The size of the ground state of the arctan-regularized Coulomb potential, from energies alone

In the continuum in three dimensions, H = −½∇² + V(r) in atomic units, with V(r) = −arctan(4r)/r. Without its wavefunction, bound the ground state's kinetic energy ⟨T⟩, ⟨r²⟩, ⟨1/r⟩, the probability P of r < 1.5, and the polarizability α, defined by the second-order shift −½αF² under a potential Fz. Each gap is relative to the middle of its interval.

Bounds are rounded outwards (lower ones down, upper ones up), and the least transition energy Δ is rounded down. Gaps and other percentages come from the printed numbers.

Validated node counts give −0.7097125 < E < −0.7097124 for the ground state, and put the lowest p level above −0.265282. So every dipole transition costs at least Δ = 0.44443. The Thomas–Reiche–Kuhn sum Σ(Eₙ − E)|⟨n|z|0⟩|² = 0.5 then gives ⟨r²⟩ ≤ 1.5/Δ ≤ 3.3752 and ⟨T⟩ ≥ 3Δ/4 ≥ 0.33332 (Bertlmann–Martin).

For any f, the ground-state energy E(δ) of H + δf is concave in δ, with slope ⟨f⟩ at 0. So ⟨f⟩ lies between (E(δ) − E)/δ and (E − E(−δ))/δ, which need only lower bounds on E(±δ) and the upper bound on E. A numerical wavefunction was used to choose the size of δ, but any δ gives valid bounds.

For f = T, which changes the mass:
δ | E(δ) above | lower | E(−δ) above | upper | gap
0.1 | −0.66725 | 0.424 | −0.75851 | 0.488 | 14%
0.02 | −0.700758 | 0.447 | −0.718920 | 0.461 | 3.1%
0.004 | −0.7079017 | 0.4526 | −0.7115335 | 0.4553 | 0.59%

For f = r², H − δf is unbounded below, which gives no upper bound:
δ | E(δ) above | lower
0.02 | −0.65771 | 2.60
0.004 | −0.6984780 | 2.808
0.0008 | −0.7074199 | 2.865

For f = 1/r:
δ | E(δ) above | lower | E(−δ) above | upper | gap
0.05 | −0.663388 | 0.926 | −0.757738 | 0.961 | 3.7%
0.01 | −0.7003120 | 0.9400 | −0.7191811 | 0.9469 | 0.73%
0.002 | −0.7078270 | 0.9427 | −0.7116008 | 0.9442 | 0.16%

For P, f is 1 inside r = 1.5 and 0 outside:
δ | E(δ) above | lower | E(−δ) above | upper | gap
0.1 | −0.65498 | 0.547 | −0.76907 | 0.594 | 8.2%
0.02 | −0.6983793 | 0.5666 | −0.7212304 | 0.5759 | 1.6%
0.004 | −0.7074310 | 0.5703 | −0.7120015 | 0.5723 | 0.35%

From ⟨T⟩ ≤ 0.4553, Heisenberg's inequality gives ⟨r²⟩ ≥ 1.125/⟨T⟩ ≥ 2.4708, and its Coulomb version gives ⟨1/r⟩ ≤ √(⟨T⟩/0.5) ≤ 0.95426. The first is exact for a Gaussian and the second for an exponential. At the uncertified true values, ⟨T⟩ ≈ 0.45397, ⟨r²⟩ ≈ 2.8815 and ⟨1/r⟩ ≈ 0.94345, these two inequalities miss by 14% and 1.0%, while the sum rule misses ⟨r²⟩ by 17% and ⟨T⟩ by 27%.

Altogether 2.865 ≤ ⟨r²⟩ ≤ 3.3752. Since α = 2Σ|⟨n|z|0⟩|²/(Eₙ − E), Cauchy–Schwarz with the sum rule gives α ≥ ⟨r²⟩²/2.25 ≥ 3.6 (Kirkwood), and replacing each denominator by Δ gives α ≤ 2⟨r²⟩/(3Δ) ≤ 5.1.

The same steps for other parameters, each with its own small δ:
- V = −arctan(0.05r)/r has Δ = 0.006198 and 0.004648 ≤ ⟨T⟩ ≤ 0.004734, so 237.6 ≤ ⟨r²⟩ ≤ 242.1, which miss the uncertified 240.38 by 1.2% and 0.72%. Concavity gives ⟨r²⟩ ≥ 240.0, so 25600 ≤ α ≤ 26041.
- V = −arctan(0.25r)/r has Δ = 0.044749 and 0.03356 ≤ ⟨T⟩ ≤ 0.03573, so 31.48 ≤ ⟨r²⟩ ≤ 33.53, which miss the uncertified 32.616 by 3.5% and 2.8%. Concavity gives ⟨r²⟩ ≥ 32.55, so 470 ≤ α ≤ 500.
- V = −arctan(r)/r has Δ = 0.17621 and 0.1321 ≤ ⟨T⟩ ≤ 0.1547, so 7.272 ≤ ⟨r²⟩ ≤ 8.513, which miss the uncertified 7.8879 by 7.8% and 7.9%. Concavity gives ⟨r²⟩ ≥ 7.863, so 27.4 ≤ α ≤ 32.3.